A ground-state bootstrap for a spin-½ chain with XIZ, YXY and XX terms

Each site n ∈ ℤ has a spin ½, with Pauli matrices Xₙ, Yₙ, Zₙ, and

H = Σₙ [XₙZₙ₊₂ − YₙXₙ₊₁Yₙ₊₂ + XₙXₙ₊₁].

Without a trial state, bound ⟨XₙXₙ₊₂⟩ and the energy per site, e, in every translation-invariant ground state.

Bounds are rounded outwards (lower ones down, upper ones up). Widths and percentages come from the printed bounds.

A ground state is stationary and no local operator A can lower its energy, so ⟨[H, A]⟩ = 0 and ⟨A†[H, A]⟩ ≥ 0. Here

[H, Xₙ] = 2i(Xₙ₋₂Yₙ + Yₙ₋₂Xₙ₋₁Zₙ + ZₙXₙ₊₁Yₙ₊₂),
[H, Yₙ] = 2i(Xₙ₋₁Zₙ + ZₙXₙ₊₁ − Xₙ₋₂Xₙ + ZₙZₙ₊₂ − Yₙ₋₁ZₙYₙ₊₁),
[H, Zₙ] = 2i(−Xₙ₋₁Yₙ − YₙXₙ₊₁ − YₙZₙ₊₂ − Yₙ₋₂Xₙ₋₁Xₙ + Yₙ₋₁YₙYₙ₊₁ − XₙXₙ₊₁Yₙ₊₂).

A semidefinite program over locally translation-invariant density matrices on four spins gives only ⟨XₙXₙ₊₂⟩ ≥ −1. Each line adds one equation, or the real part of one inequality, rescaled and with its strings translated to the origin. It was picked for its gain and brevity, from up to 12 violated ones tried at that step. Its value at the previous optimum and the program's new bound follow. Any last steps that gained almost nothing are left out.
- A = Y₁ + 2iY₁Y₂ + 2iZ₁Z₂: ⟨18X₁X₂ − 10X₁Z₂ + 2Z₁X₂ − 4Z₁Z₂ − 18X₁X₃ + 22X₁Z₃ + 2Z₁Z₃ − 8X₁Z₄ − 17Y₁X₂Y₃ − 2Y₁Z₂Y₃⟩ ≤ 0 (was 18.00), and now ⟨XₙXₙ₊₂⟩ ≥ −0.999.
- A = Y₁: ⟨X₁Z₂ + Z₁X₂ − X₁X₃ + Z₁Z₃ − Y₁Z₂Y₃⟩ = 0 (was 0.96), and now ⟨XₙXₙ₊₂⟩ ≥ −0.879.
- A = X₁Y₂: ⟨Z₁ − X₁X₂X₃ + X₁Z₂X₃ + X₁Z₂Z₄ + X₁Y₃Y₄ + Y₁X₂Z₃Y₄⟩ = 0 (was −0.45), and now ⟨XₙXₙ₊₂⟩ ≥ −0.850.
- A = 2Y₁Y₂ − iZ₁Y₂ + 2Z₁Z₂: ⟨18X₁X₂ − 8X₁Z₂ − 16X₁X₃ + 27X₁Z₃ − 4Y₁Y₃ − 8X₁Z₄ − 18Y₁X₂Y₃ + 4X₁X₂Z₄ + 4Y₁X₂Y₃X₄⟩ ≤ 0 (was 3.34), and now ⟨XₙXₙ₊₂⟩ ≥ −0.820.

Starting afresh from ⟨XₙXₙ₊₂⟩ ≤ 1:
- A = Y₁: ⟨X₁Z₂ + Z₁X₂ − X₁X₃ + Z₁Z₃ − Y₁Z₂Y₃⟩ = 0 (was −1.00), and still ⟨XₙXₙ₊₂⟩ ≤ 1.
- A = 2Z₁ + 2iY₁X₂ − iY₁Z₂: ⟨18X₁X₂ + 6X₁Z₂ + 2Z₁X₂ − 4Z₁Z₂ + 10X₁X₃ + 15X₁Z₃ + 2Z₁Z₃ − 18Y₁X₂Y₃ − 2Y₁Z₂Y₃ − 4Z₁Y₂Y₃⟩ ≤ −8 (was 12.00), and now ⟨XₙXₙ₊₂⟩ ≤ 0.985.
- A = Y₁Z₂: ⟨Y₁Y₂ + X₁Z₂Z₃ − Y₁Y₂X₃ + Z₁Z₂Z₃ − Y₁Y₂Z₄ − X₁X₃Z₄ − Y₁X₂X₃Y₄⟩ = 0 (was 0.09), and now ⟨XₙXₙ₊₂⟩ ≤ 0.983.

Starting afresh from e ≤ 1.673:
- A = Y₁Z₂ + Z₁Y₂: ⟨2X₁X₂ + X₁Z₂ + 2X₁X₃ + 3X₁Z₃ + X₁Z₄ − 2Y₁X₂Y₃⟩ ≤ 0 (was 5.77), and now e ≤ 1.001.
- A = 2X₁X₂ + X₁Z₂: ⟨2X₁X₂ − 2X₁Z₂ − 2Z₁X₂ − 2X₁X₃ + 10X₁Z₃ − 2Z₁Z₃ − 19Y₁X₂Y₃ − 2Y₁Z₂Y₃⟩ ≤ 0 (was 21.00), and now e ≤ 0.437.
- A = 2Y₁ − Y₂ − 2iZ₁X₂: ⟨18X₁X₂ + 12X₁Z₂ − 4Y₁Y₂ + 4Z₁Z₂ + 8X₁X₃ + 18X₁Z₃ − 4X₁Y₂Y₃ − 17Y₁X₂Y₃⟩ ≤ −8 (was 9.29), and now e ≤ 0.177.

The state may be averaged over complex conjugation and over the Pauli strings that commute with H, which settles many equations. With the remaining ones that fit the window (for single strings A within it), and the inequalities of all A on k adjacent spins, the bounds are as follows. Widths are those of e, relative to the estimate |e| ≈ 1.37428 from the trial state below.

spins | k | equations | ⟨XₙXₙ₊₂⟩ | e | width / |e| | time
3 | 1 | 1 | −0.989 to 1.000 | −2.060 to 0.001 | 150% | 0.07 s
4 | 2 | 5 | −0.719 to 0.972 | −1.675 to −0.314 | 99% | 0.1 s
5 | 3 | 22 | −0.443 to 0.786 | −1.4467 to −0.740 | 51% | 1 s
6 | 3 | 92 | −0.395 to 0.763 | −1.417 to −0.754 | 48% | 25 s

A matrix-product state of bond dimension 32 has ⟨XₙXₙ₊₂⟩ = 0.5652 and proves e ≤ −1.37428. On five spins:

conditions | ⟨XₙXₙ₊₂⟩
equations only | −0.753 to 0.879
equations, k = 1 | −0.696 to 0.838
equations, k = 2 | −0.619 to 0.823
equations, k = 3 | −0.443 to 0.786
e ≤ −1.37428 only | −0.086 to 0.831
equations, k = 3, e ≤ −1.37428 | −0.014 to 0.756

The interval from commutators, of width 1.229, is 1.3 times wider than the one from the trial energy, of width 0.917. On five spins positivity alone gives e ≥ −1.4534, and commutators raise that to −1.4467, closing about 8% of its gap to −1.37428. Without a trial state, the best bounds are −0.395 ≤ ⟨XₙXₙ₊₂⟩ ≤ 0.763 and −1.417 ≤ e ≤ −0.754. They come from the first table's row for six spins. The programs' certificates are not printed.